Bosons with density-assisted hopping on the face-centred cubic lattice at filling 1

Each site of the infinite face-centred cubic lattice holds any number of bosons, n = b†b. A site has 12 neighbours.
H = −Σ_⟨ij⟩ K_ij + Σ u_i, with K_ij = b_i†b_j + (1/8)b_i†(n_i + n_j)b_j + h.c. and u = 10n(n − 1).
Bound e, the lowest energy per site at mean density ⟨n⟩ = 1.

Bounds and percentage ranges are rounded outwards (lower ends down, upper ends up). Gaps and other percentages come from the printed numbers.

Anderson's bound writes H as a sum of overlapping cluster Hamiltonians h, each at least its lowest level. Single bonds need no chemical potential here. Each h conserves N = Σ n, so small N can be diagonalized (levels at or near the minimum are rounded down, to certified floors). For the tail of large N, h is bounded by a sum of one-site floors, since K_ij ≤ κ_i + κ_j with κ = (7/8)n + ¼n².
A bond has h = −K₁₂ + (1/12)(u₁ + u₂). On |1, 1⟩, |2, 0⟩ (symmetrized) it is [0, −9/4; −9/4, 5/3]. For N = 0…4 the lowest levels are 0, −1, −1.5661, −1.549, −0.966. For whole n the floor is (7/12)n² − (41/24)n ≥ n − 37/12 on each end, so h ≥ N − 37/6, which is at least −1.1667 from N = 5 on. So e ≥ 6 × (−1.5661) ≥ −9.397.

For the star of bonds around a site, let h be 0.52u + 0.79n at the centre, plus the mean of 0.48u + 1.57n − 6K over its 12 neighbours. For N = 0…15 the lowest levels are 0, −1.303, −2.123, −2.772, −3.313, −3.771, −4.16, −4.488, −4.757, −4.971, −5.131, −5.238, −5.2901, −5.288, −5.231, −5.119, and none is below −4.951 from there to N = 31. For whole n the floor is 3.7n² − 9.66n ≥ 0.7n − 6.66 on the centre and 0.275n² − (53/75)n ≥ 0.7n − 1.745 on each of 12 tips, so h ≥ 0.7N − 27.6, which is at least −5.2 from N = 32 on. The stars add up to H with u replaced by u + 2.36n, so e ≥ −2.36 − 5.2901 ≥ −7.651.

Trial states bound e from above. The best Gutzwiller product of one-site states that was found has probabilities P(0), P(1), … ≈ 0.245, 0.537, 0.193, 0.024, 0.001, <0.001, … with |⟨b⟩| = 0.95. From its unrounded amplitudes, on-site energy 5.4662 and hopping −12.836 give e ≤ −7.369. Products of clusters of 2 sites, holding 1/12 of the bonds, give −7.373. Those of 3 sites, holding 1/6 of the bonds, give −7.377. Those of 4 sites, holding 1/4 of the bonds, give −7.382.

In the table, a cluster's bonds first have equal weights within a class, each with its share of its ends. Then each u, n and bond gets its own weight. The chemical potential is optimized for every entry. Sectors up to the listed N are certified one by one, on symmetric states, which hold the lowest level by Perron–Frobenius. A 4-clique is four mutually bonded sites, and also counts as two triangles on one bond. Gaps from the reweighted bounds to −7.382 are relative to T = 12.8, the size of the hopping energy in the cluster product.
clusters | sites | N ≤ | states in the largest sector | e ≥ (equal) | e ≥ (reweighted) | gap | seconds
bonds | 2 | 24 | 13 | −9.397 | −9.397 | 16% | 0.04
triangles | 3 | 8 | 10 | −8.659 | −8.659 | 10% | 0.03
4-cliques | 4 | 10 | 23 | −8.313 | −8.313 | 7.3% | 0.05
two triangles on one bond | 4, 4, 4 | 10 | 91 | −8.322 | −8.313 | 7.3% | 0.3
stars | 13 | 31 | 29326 | −7.651 | −7.648 | 2.1% | 12

Once averaged over the lattice's symmetries, a state has the same ⟨n⟩, ⟨u⟩ and ⟨K⟩ throughout each class, and reweighting exploits that. The optimum of the equally weighted stars has these uncertified averages:
part | averages | its best share of the class's u or K
α: 1 site of degree 12 | ⟨n⟩ = 1.00, ⟨u⟩ = 5.28 | 0.52
β: 12 sites of degree 1 | ⟨n⟩ = 1.00, ⟨u⟩ = 5.07 | 0.48
12 bonds α–β | ⟨K⟩ = 2.14 | 1.00
After reweighting, ⟨u⟩ = 5.18 on sites and ⟨K⟩ = 2.14 on bonds. Leaving the weights of n or of u unoptimized gives −7.650 or −7.651. With all weights free, also making equivalent sites agree on every P(n) up to n = 4 adds nothing visible. At the reweighted optimum (−7.648) the 13-site cluster has N = 13, and P(n) ≈ 0.236, 0.551, 0.192, 0.020, 0.001, <0.001, … on a site of degree 12, against 0.244, 0.538, 0.193, 0.024, 0.001, <0.001, … in the cluster product. Thus −7.648 ≤ e ≤ −7.382, and the Gutzwiller bound is too high by 0.10% to 2.2% of T.

With the hopping scaled by s, using reweighted 4-cliques:
s | e ≥ | Gutzwiller e ≤ | its largest |⟨b⟩|
1/4 | −0.533 | 0.000 | 0
1/2 | −2.443 | −1.557 | 0.83
3/4 | −5.211 | −4.273 | 0.91
5/4 | −11.569 | −10.655 | 0.96
As e is concave in s, the true hopping energy at s = 1 is at least (−11.569 + 7.382)/0.25 = −16.748 and at most (−7.382 + 2.443)/0.5 = −9.878.